Weighted Anderson clusters for the spin-½ Heisenberg triangular tube

Each cell n ∈ ℤ has spins aₙ, bₙ and cₙ of length ½ (ħ = 1), and

H = Σₙ [aₙ·aₙ₊₁ + bₙ·bₙ₊₁ + cₙ·cₙ₊₁ − 0.25 (aₙ·bₙ + bₙ·cₙ + aₙ·cₙ)].

Bound the ground-state energy per cell, e, by sharing each coupling among its copies in a finite cluster, equally and then optimally.

Gaps and percentage ranges come from the printed, rounded bounds, and the ranges are rounded outwards (lower ends down, upper ends up).

If the translates of K add up to H, then e is at least K's lowest level. All bounds are verified and rounded outwards. On the consecutive sites a₁, b₁, c₁, a₂, b₂, c₂ (written a₁…c₂), equal shares give

K = a₁·a₂ + b₁·b₂ + c₁·c₂ − (1/8) (a₁·b₁ + a₂·b₂ + b₁·c₁ + b₂·c₂ + a₁·c₁ + a₂·c₂).

The sectors of K begin at −(20 + √265)/16 ≈ −2.2674 for total spin 0 (5 multiplets), −1.384 for 1 (9), −0.4375 for 2 (5) and 0.5625 for 3 (1). So e ≥ −2.268.

On a₁…b₃, equal shares give

K = (1/2) (a₁·a₂ + a₂·a₃ + b₁·b₂ + b₂·b₃) + c₁·c₂ − (1/12) (a₁·b₁ + a₂·b₂ + a₃·b₃) − (1/8) (b₁·c₁ + b₂·c₂ + a₁·c₁ + a₂·c₂).

The sectors of K begin at −1.699 for total spin 0 (14 multiplets), −1.792 for 1 (28), −1.092 for 2 (20), −0.343 for 3 (7) and 0.5625 for 4 (1). So e ≥ −1.792.

The lowest multiplet has ⟨a₁·b₁⟩ = 0.15, ⟨a₂·b₂⟩ = 0.08 and ⟨a₃·b₃⟩ = 0.15; ⟨b₁·c₁⟩ = 0.066 and ⟨b₂·c₂⟩ = 0.055; ⟨a₁·c₁⟩ = 0.066 and ⟨a₂·c₂⟩ = 0.055. To first order, moving part of a negative coupling to a copy with a lower mean raises the level. Optimizing and rounding gives

K = 0.5 a₁·a₂ + 0.5 a₂·a₃ + 0.5 b₁·b₂ + 0.5 b₂·b₃ + c₁·c₂ + 0.04 a₁·b₁ − 0.33 a₂·b₂ + 0.04 a₃·b₃ − 0.08 b₁·c₁ − 0.17 b₂·c₂ − 0.08 a₁·c₁ − 0.17 a₂·c₂.

The sectors of K begin at −1.772 for total spin 0, −1.7763 for 1, −1.094 for 2, −0.347 for 3 and 0.5625 for 4. So e ≥ −1.777. This cluster's −1.776 in the table below uses the shares before rounding.

Matrix-product states of bond dimension χ give e ≤ −1.074 (χ = 2), −1.282 (χ = 4), −1.374 (χ = 8), −1.387 (χ = 16), −1.395 (χ = 32) and −1.397 (χ = 48). For 11 of the 25 clusters tried, picked by their results, the table has the lower bound with equal shares, that level's total spin, and the bound with optimized shares. A gap is the distance to −1.397 as a fraction of |e| ≈ 1.397.

cluster | spins | states | equal shares | total spin | gap | optimized | gap | time
a₁…c₂ | 6 | 64 | −2.268 | 0 | 62% | −2.268 | 62% | 0.02 s
b₁…b₃ | 7 | 128 | −2.020 | ½ | 45% | −2.020 | 45% | 0.02 s
a₁…b₃ | 8 | 256 | −1.792 | 1 | 28% | −1.776 | 27% | 0.04 s
a₁…c₃ | 9 | 512 | −1.582 | 3/2 | 13% | −1.538 | 10% | 0.05 s
a₁…a₄ | 10 | 1024 | −1.594 | 1 | 14% | −1.537 | 10% | 0.2 s
b₁…b₄ | 10 | 1024 | −1.616 | 0 | 16% | −1.572 | 13% | 0.2 s
c₁…c₄ | 10 | 1024 | −1.594 | 1 | 14% | −1.537 | 10% | 0.2 s
a₁…b₄ | 11 | 2048 | −1.614 | ½ | 16% | −1.536 | 9.9% | 0.3 s
a₁…c₄ | 12 | 4096 | −1.647 | 0 | 18% | −1.534 | 9.8% | 2 s
a₁…a₅ | 13 | 8192 | −1.594 | ½ | 14% | −1.505 | 7.7% | 2 s
a₁…b₅ | 14 | 16384 | −1.550 | 1 | 11% | −1.477 | 5.7% | 4 s

So −1.477 ≤ e ≤ −1.397. The lower bound comes from the row a₁…b₅, whose shares are listed below. Optimized, a₁…c₃ already beats the −1.550 of 14 spins with equal shares. On a₁…b₄ optimizing gains 0.078. With the rest kept equal, reweighting aₙ·aₙ₊₁, bₙ·bₙ₊₁ and cₙ·cₙ₊₁ alone recovers 76% of the unrounded gain; aₙ·bₙ, bₙ·cₙ and aₙ·cₙ alone, 6% (separate gains need not add up).

On a₁…b₅, the rounded shares below, listed from left to right, prove e ≥ −1.477. At the optimum, some state of the lowest level gives all copies of a term one mean. The means are uncertified.

term | copies' means at equal shares | new shares | common mean at the optimum | trial state
aₙ·aₙ₊₁ | −0.56, −0.38, −0.38, −0.57 | 0.17, 0.34, 0.34, 0.15 | −0.455 | −0.430
bₙ·bₙ₊₁ | −0.56, −0.38, −0.38, −0.57 | 0.17, 0.34, 0.34, 0.15 | −0.455 | −0.430
cₙ·cₙ₊₁ | −0.65, −0.27, −0.65 | 0.21, 0.5, 0.29 | −0.486 | −0.430
aₙ·bₙ | 0.14, 0.10, 0.14, 0.09, 0.13 | 0.03, −0.11, −0.09, −0.11, 0.03 | 0.113 | 0.144
bₙ·cₙ | 0.11, 0.09, 0.10, 0.09 | 0.03, −0.12, −0.14, −0.02 | 0.105 | 0.144
aₙ·cₙ | 0.11, 0.09, 0.10, 0.09 | 0.03, −0.12, −0.14, −0.02 | 0.105 | 0.144

The classical energy is −0.9375, so fluctuations deepen it by 49.0 to 57.6%. Linear spin-wave theory gives −1.3248, above [−1.477, −1.397].

With coupling J on aₙ·bₙ, bₙ·cₙ and aₙ·cₙ, the cluster a₁…b₃ has these rounded best shares. The upper bounds use χ ≤ 16.

J | equal-share bound | shares of aₙ·aₙ₊₁ | bₙ·bₙ₊₁ | aₙ·bₙ | bₙ·cₙ | aₙ·cₙ | e ≥ | e ≤
−0.125 | −1.766 | 0.5, 0.5 | 0.5, 0.5 | 0.02, −0.165, 0.02 | −0.04, −0.085 | −0.04, −0.085 | −1.757 | −1.337
−0.375 | −1.828 | 0.5, 0.5 | 0.5, 0.5 | 0.08, −0.515, 0.06 | −0.12, −0.255 | −0.12, −0.255 | −1.808 | −1.448
−0.5 | −1.872 | 0.5, 0.5 | 0.5, 0.5 | 0.1, −0.68, 0.08 | −0.14, −0.36 | −0.14, −0.36 | −1.848 | −1.515
−0.75 | −1.981 | 0.5, 0.5 | 0.5, 0.5 | 0.15, −1, 0.1 | −0.2, −0.55 | −0.2, −0.55 | −1.955 | −1.665